Building a superpotential for a Klapisch-type model potential, one function at a time

In the continuum in three dimensions, H = −½∇² + V(r) in atomic units, with V(r) = −(1 + 18e^(−4r) + 10r e^(−2r))/r. Bound the lowest level E with ℓ = 0 and with ℓ = 1 by factorizing H. Errors are relative to the binding energy.

Bounds are rounded outwards (lower ones down, upper ones up). Errors come from the printed numbers, unless stated otherwise.

For ℓ = 0 and any φ(r), let A = d/dr − 1/r + φ. On reduced radial functions H = ½A†A + L, where L = V + ½(φ′ + 2φ/r − φ²), so E ≥ inf L (Barta), as A†A ≥ 0. If the solution of Au = 0 has a finite norm and energy, it gives the upper bound ⟨L⟩. Maximizing inf L is a convex problem. Of 27 candidate terms, each step adds the one that does best and can be rounded and proved in interval arithmetic, with near ties going to the shorter formula. A few of the others, picked by rank, are compared with it, using unrounded and uncertified optima. The tables give each step's bounds, L at a few radii, and the time to round and prove the lower bound. Errors are measured from the middle of the node count's interval.

1. Alone, 1/(0.2 + r) leaves an error of 30%. Using e^(−5r) instead would make it 1.3 times as large, and using a constant instead would make it 1.5 times as large. With φ = 5/(0.2 + r), L = −1/r + 5/(r(0.2 + r)) − 15/(0.2 + r)² − 10e^(−2r) − 18e^(−4r)/r ≥ −165, tightest at r ≈ 0.053. Here u = r (0.2 + r)⁻⁵.
2. Adding r/(0.04 + r²) removes 94% of the error. That gain would be 99% as large with r e^(−5r), 96% with r e^(−25r²) and under 1% with 1/r. With φ = 3.9/(0.2 + r) + 2.66r/(0.04 + r²), L = −1/r + 3.9/(r(0.2 + r)) + 3.99/(0.04 + r²) − 9.555/(0.2 + r)² − 10.374r/((0.2 + r)(0.04 + r²)) − 6.1978r²/(0.04 + r²)² − 10e^(−2r) − 18e^(−4r)/r ≥ −129.3, tightest at r ≈ 0.030 and 0.11. Here u = r (0.2 + r)^(−3.9) (0.04 + r²)^(−1.33).
3. Adding a constant removes 86% of the error. That gain would be 61% as large with r e^(−25r²), 21% with 1/(0.02 + r) and under 1% with 1/r. With φ = 0.64/(0.2 + r) + 0.23r/(0.04 + r²) + 15.914, L = 14.914/r − 126.627698 + 0.64/(r(0.2 + r)) − 10.18496/(0.2 + r) + 0.345/(0.04 + r²) − 3.66022r/(0.04 + r²) − 0.5248/(0.2 + r)² − 0.1472r/((0.2 + r)(0.04 + r²)) − 0.25645r²/(0.04 + r²)² − 10e^(−2r) − 18e^(−4r)/r ≥ −127.43, tightest at r ≈ 0.036 and 0.16.
4. Adding r e^(−5r) removes 97% of the error. That gain would be 98% as large with e^(−10r). With φ = 11/(18(0.2 + r)) − 0.125r/(0.04 + r²) + 15.9462 + 12.48r e^(−5r), φ′ = −11/(18(0.2 + r)²) + 3.125(1 + 5r)(5r − 1)/(1 + 25r²)² + 12.48(1 − 5r)e^(−5r) and L ≥ −127.1421, tightest at r ≈ 0.068 and 0.15.

A validated node count gives −127.133731 < E < −127.133730.
step | lower | error | upper | error | L(0.009) | L(0.036) | L(0.072) | L(0.13) | L(0.3) | time
1 | −165 | 30% | −121.6 | 4.4% | 265 | −151 | −157 | −119 | −54 | 20 ms
2 | −129.3 | 1.7% | −126.93 | 0.16% | −107.5 | −129.0 | −128.2 | −128.6 | −89.3 | 50 ms
3 | −127.43 | 0.23% | −127.13347 | 0.00020% | −121.51 | −127.42 | −127.16 | −127.35 | −126.51 | 90 ms
4 | −127.1421 | 0.0066% | −127.133710 | 0.000016% | −127.1076 | −127.1379 | −127.1419 | −127.1406 | −126.492 | 0.2 s

Refitting without one term multiplies the final unrounded error by 6700 (1/(0.2 + r)), 11 (r/(0.04 + r²)), 220 (a constant) and 36 (r e^(−5r)). At step 3 the dual optimum (uncertified), the lowest-energy distribution that these terms can't rule out, puts probabilities 0.592 and 0.408 at r ≈ 0.0370 and 0.157. Its ⟨r⟩ ≈ 0.0860 and ⟨V⟩ ≈ −300 compare with the true 0.0812 and −300.

For ℓ = 1, L = V + ½(φ′ + 4φ/r − φ²).

1. Alone, 1/(1 + r) leaves an error of 3.5%. Using e^(−r) instead would make it 3.9 times as large, and using 1/√r instead would make it 26 times as large. With φ = 9.5/(1 + r), L = −1/r + 19/(r(1 + r)) − 49.875/(1 + r)² − 10e^(−2r) − 18e^(−4r)/r ≥ −7.69, tightest at r ≈ 0.29. Here u = r² (1 + r)^(−19/2).
2. Adding e^(−r) removes 35% of the error. That gain would be 74% as large with r e^(−25r²). With φ = 12/(1 + r) − 2.5e^(−r), L = −1/r + 24/(r(1 + r)) − 78/(1 + r)² − 5e^(−r)/r + 1.25e^(−r) + 30e^(−r)/(1 + r) − 13.125e^(−2r) − 18e^(−4r)/r ≥ −7.6, tightest at r ≈ 0.39. Here u = r² (1 + r)⁻¹² exp(−2.5e^(−r)).
3. Adding r e^(−r²) removes 94% of the error. That gain would be 97% as large with r/(1 + r²). With φ = 16.76/(1 + r) − 7.228e^(−r) − 0.637r e^(−r²), φ′ = −16.76/(1 + r)² + 7.228e^(−r) + 0.637(2r² − 1)e^(−r²) and L ≥ −7.4396, tightest at r ≈ 0.15 and 0.43.

A validated node count gives −7.43018770 < E < −7.43018769.
step | lower | error | upper | error | L(0.07) | L(0.19) | L(0.33) | L(0.55) | L(1) | time
1 | −7.69 | 3.5% | −7.404 | 0.35% | −7.21 | −7.59 | −7.68 | −7.25 | −5.65 | 20 ms
2 | −7.6 | 2.3% | −7.4254 | 0.064% | −7.03 | −7.36 | −7.58 | −7.48 | −6.47 | 40 ms
3 | −7.4396 | 0.13% | −7.4301823 | 0.000073% | −7.303 | −7.4358 | −7.4352 | −7.4317 | −7.4096 | 0.1 s

At step 3 the dual optimum (uncertified), the lowest-energy distribution that these terms can't rule out, puts probabilities 0.296, 0.679 and 0.025 at r ≈ 0.149, 0.427 and 1.30. Its ⟨r⟩ ≈ 0.367 and ⟨V⟩ ≈ −33.6 compare with the true 0.366 and −33.6.

These factorizations alone put the excitation energy between 119.694 and 119.712.